The Lipkin–Meshkov–Glick model with 30 fermions: bounds from sums of squares

30 fermions occupy two 30-fold levels a distance 40 apart, in the multiplet of largest quasi-spin. They have the pair-scattering term −(S₊² + S₋²)/2 and an exchange term 0.5 (S_x² + S_y²). On the 31 states of S = 15, with [S_x, S_y] = iS_z,
H = −0.5 S_x² + 1.5 S_y² + 40 S_z.
Bound the lowest eigenvalue E.

Bounds are rounded outwards (lower ones down, upper ones up). Gaps and percentages come from the printed numbers, unless stated otherwise.

A coherent state along the unit vector n has ⟨S_x²⟩ = 217.5 n_x² + 7.5, so ⟨H⟩ = −108.75 n_x² + 326.25 n_y² + 600 n_z + 7.5. At n = (0, 0, −1), E ≤ −592.50. At the unrounded minimum the curvatures of ⟨H⟩/S are 25.50 and 83.50, so harmonic fluctuations would lower its −592.500 by (√83.50 − √25.50)²/4, to −596.678 (uncertified). With m the projection on the unrounded best n, the states m = 14 and 13 lie 54.5 and 108 above m = 15, and |⟨15|H|13⟩| ≈ 20.9. Mixing m ≥ 13 gives E ≤ −596.387, m ≥ 11 gives E ≤ −596.773 and m ≥ 7 gives E ≤ −596.808.

Berezin–Lieb. H is an integral over coherent-state projectors, which resolve the identity, of a function found by S_x → 16 n_x and S_x² → 16·16.5 n_x² − 8. So E is at least that function's minimum on the sphere. The function is −132 n_x² + 396 n_y² + 640 n_z − 8. Adding 316.8 (n² − 1) and completing squares, E ≥ −8 − 316.8 − 320²/316.8 ≥ −648.04.

Real squares. Adding 1.3 times the Casimir S_x² + S_y² + S_z² = 240 gives H + 312 = 0.8 S_x² + 2.8 S_y² + 1.3 S_z² + 40 S_z. Completing each square, E ≥ −312 − 20²/1.3 ≥ −619.70. Equality would need the sharp values S_x = 0, S_y = 0 and S_z ≈ −15.4, against ΔS_x ΔS_y ≥ |⟨S_z⟩|/2 ≈ 7.7.

Complex squares are positive too, and bring in the commutators:
A = 0.792 S_x − 1.487 iS_y, A†A = 0.627264 S_x² + 2.211169 S_y² + 1.177704 S_z,
B = 1.292 S_z + 19.2565, B†B = 1.669264 S_z² + 49.758796 S_z + 370.81279225.
With 1.292 times the Casimir,
H + 310.08 = 0.792 S_x² + 2.792 S_y² + 1.292 S_z² + 40 S_z = A†A/0.792 + B†B/1.292 + r S_y² − 19.2565²/1.292,
where r = 2.792 − 1.487²/0.792 ≈ 0.00012 > 0. So E ≥ −310.08 − 19.2565²/1.292 ≥ −597.09.

Diagonalization gives E ≤ −596.80858, which is about 4.31 below the best coherent state's −592.500. Gaps are shares of that 4.31. The ground state's unrounded moments give ⟨A†A/0.792⟩ ≈ 0.023, ⟨B†B/1.292⟩ ≈ 0.25 and ⟨r S_y²⟩ ≈ 0.00050. The harmonic estimate is too high by 3.0%. The best sums of squares of polynomials of degree d in the spin give these bounds, beside the (uncertified) moments of their dual solutions. Each row has its own certificate, which isn't printed, so d = 1 can beat the rounded squares above.
d | operators | E ≥ | gap | ⟨S_x²⟩ | ⟨S_y²⟩ | ⟨S_z²⟩ | ⟨S_z⟩ | time
1 | 4 | −597.08632 | 6.4% | 13.99 | 3.97 | 222.04 | −14.90 | 20 ms
2 | 9 | −596.80860 | 0.00046% | 13.40 | 4.15 | 222.45 | −14.91 | 80 ms
exact | – | −596.80859 | – | 13.40 | 4.15 | 222.45 | −14.91 | –

For other spins, with the linear terms multiplied by S/15, the energy, that scale and each method's gap are below. The row S = 15 uses the figures above, and the others unrounded ones.
S | E ≤ | scale | Berezin–Lieb | real squares | d = 1 | d = 2
7/2 | −31.82 | 0.905 | 1373% | 577% | 29% | ≤0.01%
15/2 | −148.33 | 2.09 | 1242% | 544% | 13% | ≤0.01%
15 | −596.80 | 4.31 | 1189% | 531% | 6.4% | 0.00046%
30 | −2393.75 | 8.76 | 1162% | 524% | 3.2% | ≤0.01%
60 | −9587.65 | 17.7 | 1149% | 521% | 1.6% | ≤0.01%